Finite-size gap criteria for a 4-state chain with a matrix-product ground state

On an infinite chain with the states |0⟩, |1⟩, |2⟩, |3⟩, Ω has amplitudes ⋯A(s₁)A(s₂)⋯, where
A(0) = [[0,1], [1,0]]
A(1) = [[1,−1], [−1,−1]]
A(2) = [[1,1], [1,0]]
A(3) = [[1,1], [−1,−1]]
In H = Σhᵢ, each h projects 2 adjacent sites on the kernel of their density matrix in Ω. Bound the bulk gap Δ.

All bounds are rounded outwards (lower ones down, upper ones up). The percentage width comes from the printed bounds, as does the factor after “at least”, which is rounded down.

The entries of A(s₁)A(s₂) give the 2-site states that occur in Ω:
(1,1): |00⟩ − |01⟩ + |02⟩ − |03⟩ − |10⟩ + 2|11⟩ + 2|13⟩ + |20⟩ + 2|22⟩ + |30⟩ + 2|32⟩
(1,2): −|01⟩ − |03⟩ + |10⟩ + |12⟩ + 2|13⟩ + |20⟩ − 2|21⟩ + |22⟩ + |30⟩ − 2|31⟩ + |32⟩
(2,1): |01⟩ + |02⟩ + |03⟩ − |10⟩ − 2|12⟩ + |21⟩ + |22⟩ + |23⟩ − |30⟩ − 2|32⟩
(2,2): |00⟩ − |01⟩ + |02⟩ + |03⟩ − |10⟩ + 2|11⟩ − |12⟩ + |20⟩ − |21⟩ + |22⟩ + |23⟩ − |30⟩ + 2|31⟩ − |32⟩
They span 4 of 16 dimensions. Products of length 1 span all 2×2 matrices and 2 sites have exactly 4 zero-energy states. So on any longer stretch those differ only by their end indices, and Ω is the infinite chain's only one. The range of h is the orthogonal complement, spanned by these vectors:
|33⟩
|03⟩ + |30⟩; |01⟩ + |10⟩ + |11⟩; |11⟩ − |13⟩ − |31⟩; |00⟩ + |01⟩ − |02⟩ + |20⟩; |00⟩ + |01⟩ + |12⟩ + |23⟩; |00⟩ + |02⟩ + |10⟩ − |20⟩; |01⟩ − |10⟩ − |21⟩ − |23⟩; |03⟩ + |10⟩ − |12⟩ + |32⟩; |03⟩ + |12⟩ − |20⟩ + |22⟩; |01⟩ + |12⟩ − |13⟩ + |20⟩ + |22⟩; |02⟩ + |03⟩ + |13⟩ − |22⟩ − |23⟩

H² is H plus anticommutators, and only those of overlapping terms can be negative. Projectors obey {h₁,h₂} ≥ −c(h₁ + h₂), where c² is the largest eigenvalue x < 1 of h₁h₂. Its distinct blocks with such an x above 0:
On the 63 states connected to |000⟩ h₁ and h₂ have ranks 47 and 47; x = 0.344
So c ≤ 0.587: H² ≥ (1 − 2c)H has coefficient −0.174 and fails.

Finite-size criteria. Let εₘ be the least nonzero level of m consecutive terms. Here ε₄ ≥ 0.2164, so for weights wⱼ the translates of (Σwⱼhⱼ)² sum to at least ε₄(Σwⱼ)²H/4, by Cauchy–Schwarz. That sum counts the products of terms n apart with weight qₙ = Σwⱼwⱼ₊ₙ. Compared with q₁H², it lacks only products of commuting terms, which are ≥ 0, and h² = h bounds its excess.
Knabe's flat weights: w = (1, 1, 1, 1), q = (4, 3, 2, 1), so 3H² + H ≥ (4²/4)·0.2164H, which is empty unless ε₄ > 1/4.
Gosset and Mozgunov's j(m + 1 − j): w = (2, 3, 3, 2), q = (26, 21, 12, 4), so 21H² + 5H ≥ (10²/4)·0.2164H, and Δ ≥ 0.0195.

The transfer map E(X) = ΣA(s)XA(s)ᵀ is [[3,1,1,4], [−1,−2,2,0], [−1,2,−2,0], [4,2,2,2]] on X₁₁,X₁₂,X₂₁,X₂₂. From (x + 4)(x + 2)(x − 1)(x − 6) = 0 its top eigenvalue is λ = 6, with left eigenvector L = [[2,1], [1,2]] and right R = [[6,−1], [−1,5]]. The next in modulus is −4, so the correlation length is 2.47.

One site has density matrix [[20,−19,24,−1], [−19,42,−10,10], [24,−10,40,4], [−1,10,4,18]]/120. A single mode Σₓe^(ikx)(Oₓ − ⟨O⟩)Ω is orthogonal to Ω, so Δ is at most its energy f/S, where f and S are the Fourier sums over all x of ⟨O₀†HOₓ⟩ and of the connected Cₓ = ⟨O₀†Oₓ⟩. Cₓ and S come from unrounded values. The 9 best distinct bounds from the |s⟩⟨t|, with k the best multiple of π/2 or π/3 for each O:
O | ⟨O⟩ | C₀, C₁, C₂ | f | k | S | Δ ≤
|0⟩⟨3| | −1/120 | 0.150, −0.0251, 0.0117 | 0.2379 − 0.02057 cos k | π | 0.2606 | 0.992
|1⟩⟨0| | −19/120 | 0.142, −49/1600, 0.0201 | 0.161 + 0.000933 cos k | π | 467/1440 | 0.494
|1⟩⟨2| | −1/12 | 47/144, −41/720, 229/4320 | 0.297 + 0.0422 cos k | π | 541/720 | 0.340
|1⟩⟨3| | 1/12 | 103/720, −7/240, 29/2160 | 0.1728 − 0.03616 cos k | π | 19/72 | 0.792
|2⟩⟨1| | −1/12 | 247/720, −41/720, 229/4320 | 0.407 − 0.00517 cos k | π | 553/720 | 0.537
|2⟩⟨3| | 1/30 | 67/450, −37/1800, 0.00745 | 0.183 − 0.00315 cos k | π | 587/2520 | 0.800
|3⟩⟨0| | −1/120 | 0.167, −0.0251, 0.0117 | 0.2106 + 0.009784 cos k | π | 559/2016 | 0.725
|3⟩⟨1| | 1/12 | 247/720, −7/240, 29/2160 | 0.477 + 0.00718 cos k | π | 167/360 | 1.02
|3⟩⟨2| | 1/30 | 299/900, −37/1800, 0.00745 | 0.4196 + 0.05506 cos k | π | 0.4163 | 0.876
Optimizing a plane wave of one tensor B that replaces the A's on 1, 2, 3, 4 sites (12, 48, 192, 768 parameters, 2 s) gives Δ ≤ 0.0656, 0.0652, 0.0652, 0.0651 at k = π.

The lower bounds from each length follow, except Knabe's, which is never positive. A semidefinite program also finds a γ for which H² − γH splits into positive m-term pieces and positive distant products, so Δ ≥ γ.
m | largest matrix | εₘ ≥ | Gosset–Mozgunov | unknowns in the program | γ | seconds
2 | 63 | 0.4131 | none | 67 | 0.0198 | 0.05
3 | 255 | 0.2924 | none | 1771 | 0.0635 | 3
4 | 1023 | 0.2164 | 0.0195 | – | not run | 0.9

So 0.0635 ≤ Δ ≤ 0.0651, a width of 2.5% of the upper bound. The level ε₄ exceeds Δ by a factor of at least 3.3.

Multiplying A(0) by t and rebuilding h gives these brackets, from γ on 3 terms and B on 3 sites:
t | correlation length | Δ
1/3 | 2.01 | 0.0903 to 0.0927
1/2 | 2.09 | 0.0853 to 0.0875
1 | 2.47 | 0.0635 to 0.0652
2 | 3.98 | 0.0250 to 0.0263
3 | 6.49 | 0.00795 to 0.0101